Sums of squares for a spin-½ chain of period two with XXZ, YY, X and Z terms

Each cell n ∈ ℤ has two spins ½, with Pauli matrices (Xₙ, Yₙ, Zₙ) and (X′ₙ, Y′ₙ, Z′ₙ), and

H = Σₙ [X′ₙXₙ₊₁Z′ₙ₊₁ + 2 Y′ₙYₙ₊₁ − 0.25 Xₙ + 1.5 Zₙ].

Bound the ground-state energy per cell, e, by writing H as a constant plus squares.

Bounds are rounded outwards (lower ones down, upper ones up), but values after ≈ are rounded to the nearest. Gaps come from the printed numbers, unless stated otherwise.

Term by term, e ≥ −4.75. Anticommuting terms do better, with a term shared among its translates where that helps: (2Y′₁Y₂ − 0.25X₂ + 1.5Z₂)² = 6.3125 and (0.5X′₁X₂Z′₂ + 0.5X′₂X₃Z′₃)² = 0.5, so e ≥ −√6.3125 − √0.5 ≥ −3.220.

A square A†A has a nonnegative mean, and a Pauli string's lies in [−1, 1]. Write ≃ for equality once summed over translates.
A = 5 + 4Y′₂Y₃ − 2Z′₁Z′₂ + 3X′₁X₂Z′₂ has A†A = 54 + 40Y′₂Y₃ − 20Z′₁Z′₂ + 30X′₁X₂Z′₂ ≃ 54 + 40Y′₁Y₂ − 20Z′₁Z′₂ + 30X′₁X₂Z′₂.
B = 9 + 2iY′₁ + 12Z₂ − 8iY′₁X₂ + 3X′₁X₂Z′₂ has B†B = 302 − 32X₂ + 216Z₂ + 192Y′₁Y₂ + 48Z′₁Z′₂ + 54X′₁X₂Z′₂ − 12Z′₁X₂Z′₂ ≃ 302 − 32X₁ + 216Z₁ + 192Y′₁Y₂ + 48Z′₁Z′₂ + 54X′₁X₂Z′₂ − 12Z′₁X₂Z′₂.
C = 6 − 2iY′₁ + 2iY′₁X₂ + 4Y′₂Y₃ + 5X′₁X₂Z′₂ has C†C = 85 − 8X₂ + 48Y′₂Y₃ − 20Z′₁Z′₂ + 60X′₁X₂Z′₂ + 20Z′₁X₂Z′₂ ≃ 85 − 8X₁ + 48Y′₁Y₂ − 20Z′₁Z′₂ + 60X′₁X₂Z′₂ + 20Z′₁X₂Z′₂.
The summand of H is then ≃ (3/244) A†A + (5/732) B†B + (1/244) C†C − 2251/732 + (1/732) X₁ + (3/122) Z₁ + (1/61) X′₁X₂Z′₂, so e ≥ −2251/732 − 1/732 − 3/122 − 1/61 = −1141/366 ≈ −3.1175.

Matrix-product states of bond dimension χ give e ≤ −3.02191 (χ = 2) and −3.02217 (χ = 4 to 32). From its unrounded means, the best has ⟨A†A⟩ = 0.542, ⟨B†B⟩ = 4.588 and ⟨C†C⟩ = 9.6. With their weights these contribute 0.0067 + 0.0313 + 0.0393 = 0.0773 to its excess of about 0.0953 over −1141/366, and the leftover strings the rest. The best product state found has −2.51247, which puts the correlation energy at about 0.50970. Gaps to −3.02217 below are fractions of that.

A semidefinite program finds the best squares built from all strings, of limited length, in a window of sites (ordered 1, 1′, 2, …), with leftover terms of H bounded by their size:

most factors | most sites spanned | window | strings | e ≥ | gap | time
1 | 1 | 4 | 13 | −3.513 | 96% | 0.02 s
1 | 1 | 12 | 37 | −3.513 | 96% | 0.03 s
2 | 2 | 4 | 40 | −3.369 | 68% | 0.03 s
2 | 2 | 10 | 112 | −3.0294 | 1.4% | 0.2 s
2 | 3 | 6 | 100 | −3.033 | 2.1% | 0.1 s
3 | 3 | 4 | 112 | −3.369 | 68% | 0.07 s
3 | 3 | 6 | 208 | −3.0265 | 0.85% | 0.8 s
2 | 3 | 10 | 184 | −3.0278 | 1.1% | 0.9 s
3 | 3 | 8 | 304 | −3.02242 | 0.049% | 8 s
3 | 4 | 6 | 397 | −3.0247 | 0.50% | 3 s

So −3.02242 ≤ e ≤ −3.02217. The lower bound comes from the row (3, 3, 8), by a separate certificate that is not printed. The row (2, 2, 10) falls from −3.0294 to −3.369 when the squares may not use X′ₙYₙ₊₁ anywhere, −3.318 without Z′ₙ, −3.120 without X′ₙXₙ₊₁, −3.034 without YₙZ′ₙ, −3.0297 without Z′ₙYₙ₊₁ and −3.0296 without X′ₙZₙ₊₁. Dropping Z′ₙZₙ₊₁ or X′ₙ alone widens its unrounded gap by under 2%. Other strings, which it uses no more than these, were not tested.

uncertified mean | best row's optimum | trial state
X′ₙXₙ₊₁Z′ₙ₊₁ | −0.533 | −0.532
Y′ₙYₙ₊₁ | −0.750 | −0.750
Xₙ | 0.104 | 0.103
Zₙ | −0.642 | −0.643
Z′ₙZ′ₙ₊₁ | 0.373 | 0.374
Z′ₙXₙ₊₁Z′ₙ₊₁ | 0.042 | 0.042